Ground-state bootstrap of an anharmonic well in a magnetic field

A spinless particle of unit mass and charge moves in ℝ², with ħ = 1, in a uniform field B = 0.5 across the plane. H = ½(p − A)² + V, with A = ½B(−y, x) and
  V = −0.5x² + 0.5x⁴ − y² + 0.5y⁴ + 0.5x²y² + 2xy².
Bound the ground energy E₀ on both sides.

Bounds, including those on V and trial energies, are rounded outwards (lower ones down, upper ones up). Widths, growth factors and percentages come from the printed numbers, and keep two significant digits.

Expanded,
  H = 0.5p_x² + 0.5p_y² − 0.25xp_y + 0.25yp_x + 0.5x⁴ + 0.5x²y² + 0.5y⁴ + 2xy² − 0.46875x² − 0.96875y².
Means are averaged over the symmetry y → −y with complex conjugation. The equations of motion are
  i[H, x] = p_x + 0.25y
  i[H, y] = p_y − 0.25x
  i[H, p_x] = 0.25p_y − 2x³ − xy² − 2y² + 0.9375x
  i[H, p_y] = −0.25p_x − x²y − 2y³ − 4xy + 1.9375y
and stationarity gives
  O = y: ⟨p_y⟩ − 0.25⟨x⟩ = 0
  O = p_x: (4⟨p_y⟩ − 32⟨x³⟩ − 16⟨xy²⟩ − 32⟨y²⟩ + 15⟨x⟩)/16 = 0
  O = xy: ⟨xp_y⟩ + ⟨yp_x⟩ − 0.25⟨x²⟩ + 0.25⟨y²⟩ = 0
  O = xp_x: (16⟨p_x²⟩ + 4⟨xp_y⟩ + 4⟨yp_x⟩ − 32⟨x⁴⟩ − 16⟨x²y²⟩ − 32⟨xy²⟩ + 15⟨x²⟩)/16 = 0
  O = yp_y: (16⟨p_y²⟩ − 4⟨xp_y⟩ − 4⟨yp_x⟩ − 16⟨x²y²⟩ − 32⟨y⁴⟩ − 64⟨xy²⟩ + 31⟨y²⟩)/16 = 0
No operator lowers the ground energy, so ⟨O†[H, O]⟩ ≥ 0:
  O = x − iy: −⟨xp_y⟩ + ⟨yp_x⟩ + 0.25⟨x²⟩ + 0.25⟨y²⟩ + 1 ≥ 0
  O = p_x + ip_y: (−4⟨p_x²⟩ − 4⟨p_y²⟩ + 32⟨x³p_y⟩ − 16⟨x²yp_x⟩ + 16⟨xy²p_y⟩ − 32⟨y³p_x⟩ − 64⟨xyp_x⟩ + 32⟨y²p_y⟩ − 15⟨xp_y⟩ + 31⟨yp_x⟩ + 56⟨x²⟩ + 56⟨y²⟩ + 32⟨x⟩ − 23)/16 ≥ 0
  O = p_x − ip_y: (4⟨p_x²⟩ + 4⟨p_y²⟩ − 32⟨x³p_y⟩ + 16⟨x²yp_x⟩ − 16⟨xy²p_y⟩ + 32⟨y³p_x⟩ + 64⟨xyp_x⟩ − 32⟨y²p_y⟩ + 15⟨xp_y⟩ − 31⟨yp_x⟩ + 56⟨x²⟩ + 56⟨y²⟩ + 32⟨x⟩ − 23)/16 ≥ 0
  O = p_x − ix: (−32⟨p_x²⟩ + 8⟨xp_y⟩ − 8⟨yp_x⟩ − 64⟨x⁴⟩ − 32⟨x²y²⟩ − 64⟨xy²⟩ + 126⟨x²⟩ + 16⟨y²⟩ + 1)/32 ≥ 0
  O = p_y − iy: (−32⟨p_y²⟩ + 8⟨xp_y⟩ − 8⟨yp_x⟩ − 32⟨x²y²⟩ − 64⟨y⁴⟩ − 128⟨xy²⟩ + 16⟨x²⟩ + 158⟨y²⟩ + 64⟨x⟩ − 15)/32 ≥ 0
Products of x and p are Weyl-ordered.

The lowest Landau level and V ≥ −3.276, which a sum of squares proves, give E₀ ≥ −3.026. With mixed moments, H equals −3.6 + v†Gv, where the positive pivots of G's Gaussian elimination show that it is a sum of squares:
  v = (p_y, ip_x, y², x², iy, x, 1), G = [0.5, −0.071, 0, 0, −0.553, −0.125, 0; −0.071, 0.5, 0.385, −0.062, 0.125, 1.13, 0.17; 0, 0.385, 0.5, 0.25, 0.036, 1, −0.818; 0, −0.062, 0.25, 0.5, −0.006, 0, −1.59; −0.553, 0.125, 0.036, −0.006, 0.66725, 0.242, 0.016; −0.125, 1.13, 1, 0, 0.242, 2.71125, −0.062; 0, 0.17, −0.818, −1.59, 0.016, −0.062, 5.283], pivots ≈ 0.50, 0.49, 0.20, 0.040, 0.051, 0.013, 0.23
So E₀ ≥ −3.6.

By themselves, squares O†O with O above weight 2 add nothing, since their leading terms can't cancel. They count in the rows that impose both ⟨O†O⟩ ≥ 0 and ⟨O†[H, O]⟩ ≥ 0. The weights are 1 for x and y and 2 for each momentum. The table has the least and greatest ⟨H⟩ that the constraints allow, for all O up to a weight, from exactly checked semidefinite duals. The width between them is relative to E₀ − min V ≈ 2.86.

constraints | free moments | lower | upper | width | seconds
squares only | 16 | −1.72 | none | — | 0.01
both, weight 2 | 13 | −1.72 | 0.77 | 0.87 | 0.03
both, weight 3 | 27 | −0.56 | 0.14 | 0.24 | 0.06
both, weight 4 | 43 | −0.4242 | −0.340 | 0.029 | 0.3
both, weight 5 | 70 | −0.41850 | −0.4097 | 0.0031 | 2
both, weight 6 | 99 | −0.4183480 | −0.418330 | 6.3×10⁻⁶ | 10
both, weight 7 | 143 | −0.41834638 | −0.41834633 | 1.7×10⁻⁸ | 58

A trial state with 46 oscillator states a mode gives E₀ ≤ −0.41834635. With constraints left out at weight 5, each bound's distance from the opposite end of the best interval, [−0.41834638, −0.41834635], grows by the factor in brackets:

restriction | lower | upper
momenta appear in no product | −0.65 (×1500) | 0.41 (×96)
no product of two momenta | −0.4240 (×37) | −0.332 (×10)
no O above weight 2 mixes variables | −0.464 (×300) | −0.13 (×33)
⟨O†[H, O]⟩ ≥ 0 only to weight 4, stationarity kept | −0.4242 (×38) | −0.340 (×9.1)
⟨O†O⟩ only to weight 4 | −0.4196 (×8.2) | −0.372 (×5.4)

With ⟨H⟩ at most the trial state's energy, the constraints bound other means, beside uncertified values.

mean of | certified at weight 5 | an optimum with squares only
L = xp_y − yp_x | [0.57034, 0.57096] | 0.77
x² + y² | [2.8738, 2.8754] | 3.74
x | [−0.91555, −0.91518] | −1.02
x² − y² | [−0.73507, −0.73429] | −1.13
(x² + y²)² | [11.0294, 11.0374] | 14.85

The trial states (x + iy)ᵐ exp(−(x² + y²)/4v) have energies
  m = 0: 0.25/v − 1.4375v + 3.5v² ≤ 0.609 at v = 0.41
  m = 1: 0.5/v − 0.25 − 2.875v + 10.5v² ≤ 1.457 at v = 0.34
At B = 0, weight 5 and a trial state put the ground energy in [−0.43732, −0.43713], so the diamagnetic shift is in [0.018783, 0.018974]. Keeping the zero-field state adds B²⟨x² + y²⟩/8 ≈ 0.0892, which is 370% above the shift's upper bound. In other fields, at weight 5:

B | E₀ | ⟨xp_y − yp_x⟩
0.25 | [−0.4326, −0.4242] | [0.2815, 0.2885]
0.75 | [−0.396, −0.385] | [0.873, 0.899]
1 | [−0.366, −0.351] | [1.194, 1.240]